A one-dimensional cluster A₃B₂ with contact forces

The real line holds three bosons A of mass 9 and two bosons B of mass 1. H = Σpᵢ²/2mᵢ + Σgᵢⱼδ(xᵢ − xⱼ) over ten pairs (ħ = 1), where g(AA) = −3, g(AB) = −4 and g(BB) = 1. Is A₃B₂ stable, and where is the bottom E of its spectrum?

Decimal bounds, including those on the margin of stability, are rounded outwards (lower ones down, upper ones up). Percentages come from the printed bounds.

A pair of reduced mass μ has the cusp exp(−κ|x|), with κ = −μg: κ(AA) = 3 × 9/2 = 27/2, κ(AB) = 4 × 9/10 = 18/5 and κ(BB) = −1 × 1/2 = −1/2. So A₂ is bound at −½ × 27/2 × 3 = −81/4 and AB is bound at −½ × 18/5 × 4 = −36/5.

Hall–Post: the internal kinetic energy is the sum of the pairs' relative ones with weights (mᵢ + mⱼ)/29, and each weight divides that pair's energy. Dropping the BB repulsion leaves E ≥ −3 × (81/4)/(18/29) − 6 × (36/5)/(10/29) = −44631/200 = −223.1550.

Barta: E is at least the least Hψ/ψ of any positive ψ. The product ψ of the ten cusps cancels every δ, and decays in each gap at the rate a = Σκ of the pairs spanning it. With vᵢ = −∂ᵢ ln ψ/mᵢ, the six orderings up to reflection have
ordering | a | v | Hψ/ψ = −Σ½mv² | probability
AAABB | 171/5, 207/5, 108/5, 103/10 | −19/5, −4/5, 11/5, 113/10, 103/10 | −3249/50 − 72/25 − 1089/50 − 12769/200 − 10609/200 = −20653/100 | 0.2809
AABAB | 171/5, 207/5, 373/10, 103/10 | −19/5, −4/5, 41/10, 3, 103/10 | −3249/50 − 72/25 − 1681/200 − 81/2 − 10609/200 = −16981/100 | 0.1627
AABBA | 171/5, 207/5, 373/10, 171/5 | −19/5, −4/5, 41/10, 31/10, 19/5 | −3249/50 − 72/25 − 1681/200 − 961/200 − 3249/50 = −2921/20 | 0.0490
ABAAB | 171/5, 373/10, 373/10, 103/10 | −19/5, −31/10, 0, 3, 103/10 | −3249/50 − 961/200 − 81/2 − 10609/200 = −16333/100 | 0.1805
ABABA | 171/5, 373/10, 373/10, 171/5 | −19/5, −31/10, 0, 31/10, 19/5 | −3249/50 − 961/200 − 961/200 − 3249/50 = −13957/100 | 0.0272
BAAAB | 103/10, 373/10, 373/10, 103/10 | −103/10, −3, 0, 3, 103/10 | −10609/200 − 81/2 − 81/2 − 10609/200 = −18709/100 | 0.2997
The least value, in AAABB, proves E ≥ −20653/100 = −206.5300. The probabilities go as 1/Πa, halved for ABABA and BAAAB with no separate mirror image, and averaging with their unrounded values gives E ≤ −182.1477.

The v need not be a gradient. Squaring ∂ᵢ + mᵢvᵢ proves E ≥ −max Σ½mv² whenever the separation speeds of two neighbours, before and after their exchange, add up to at least −2g: 6 for AA, 8 for AB and −2 for BB. The optimum rounds to this, with v reversed and negated in mirror images.
ordering | v | Σ½mv²
AAABB | −3.72, −0.72, 2.28, 10.25, 9.25 | 183.3109
AABAB | −3.97, −0.97, 3.43, 3.46, 9.81 | 183.0308
AABBA | −4.11, −1.11, 3.83, 2.83, 4.48 | 183.2146
ABAAB | −4.24, −3.35, 0.25, 3.25, 9.91 | 183.427
ABABA | −4.4, −3.06, 0, 3.06, 4.4 | 183.6036
BAAAB | −10.11, −3, 0, 3, 10.11 | 183.2121
In AAABB, for instance, AA has 2 × 3 = 6, AB has 7.97 + 0.03 = 8 with AABAB and BB has 2 × (−1) = −2. Hence E ≥ −183.6036.

For an upper bound, let the rate in a gap depend freely on the two groups that it separates: a = 35.2 for A–A₂B₂, 9.9 for B–A₃B, 41.9 for A₂–AB₂, 38.3 for AB–A₂B and 20.2 for B₂–A₃.
ordering | probability, rounded to sum to 1 | v | Σ½mv² | contacts Σga
AAABB | 0.2976 | −176/45, −67/90, 217/90, 10.3, 9.9 | 199.5 | −105.6 − 125.7 − 80.8 + 9.9 = −302.2
AABAB | 0.1570 | −176/45, −67/90, 3.6, 142/45, 9.9 | 171.6 | −105.6 − 167.6 − 153.2 − 39.6 = −466
AABBA | 0.0442 | −176/45, −67/90, 3.6, 3.1, 176/45 | 151.5 | −105.6 − 167.6 + 38.3 − 140.8 = −375.7
ABAAB | 0.1717 | −176/45, −3.1, 0, 142/45, 9.9 | 167.5 | −140.8 − 153.2 − 114.9 − 39.6 = −448.5
ABABA | 0.0242 | −176/45, −3.1, 0, 3.1, 176/45 | 147.3 | −140.8 − 153.2 − 153.2 − 140.8 = −588
BAAAB | 0.3053 | −9.9, −142/45, 0, 142/45, 9.9 | 187.6 | −39.6 − 114.9 − 114.9 − 39.6 = −309
The unrounded entries give E ≤ −182.6391, and sums of 3, 8 and 24 such functions, with identical particles told apart and then symmetrized, give −182.6961, −182.7899 and −182.8220 (3.8 s).

Against E ≤ −182.8220, relative gaps are 22% for Hall–Post, 13% for Barta and 0.24% for the unrounded v, whose bound is −183.2592 (10 ms). Dropping the BB repulsion lowers that to −187.986. Uncertified, the optimum's multipliers (and the trial state) give probability 0.320 (0.305) to AAABB, 0.307 (0.303) to BAAAB and 0.163 (0.170) to ABAAB, the trial state's three likeliest orderings, while ⟨δ⟩ is 19.84 (19.97) for AA, 8.02 (7.94) for AB and 4.56 (4.58) for BB.

The same bound on the fragments gives thresholds of at least −134.1563 for B + A₃B, −81 for B₂ + A₃, at least −67.2920 for A + A₂B₂, at least −52.4083 for AB + A₂B and at least −33.0697 for A₂ + AB₂. So A₃B₂ is stable, by at least 48.6657, or about 27% of |E|.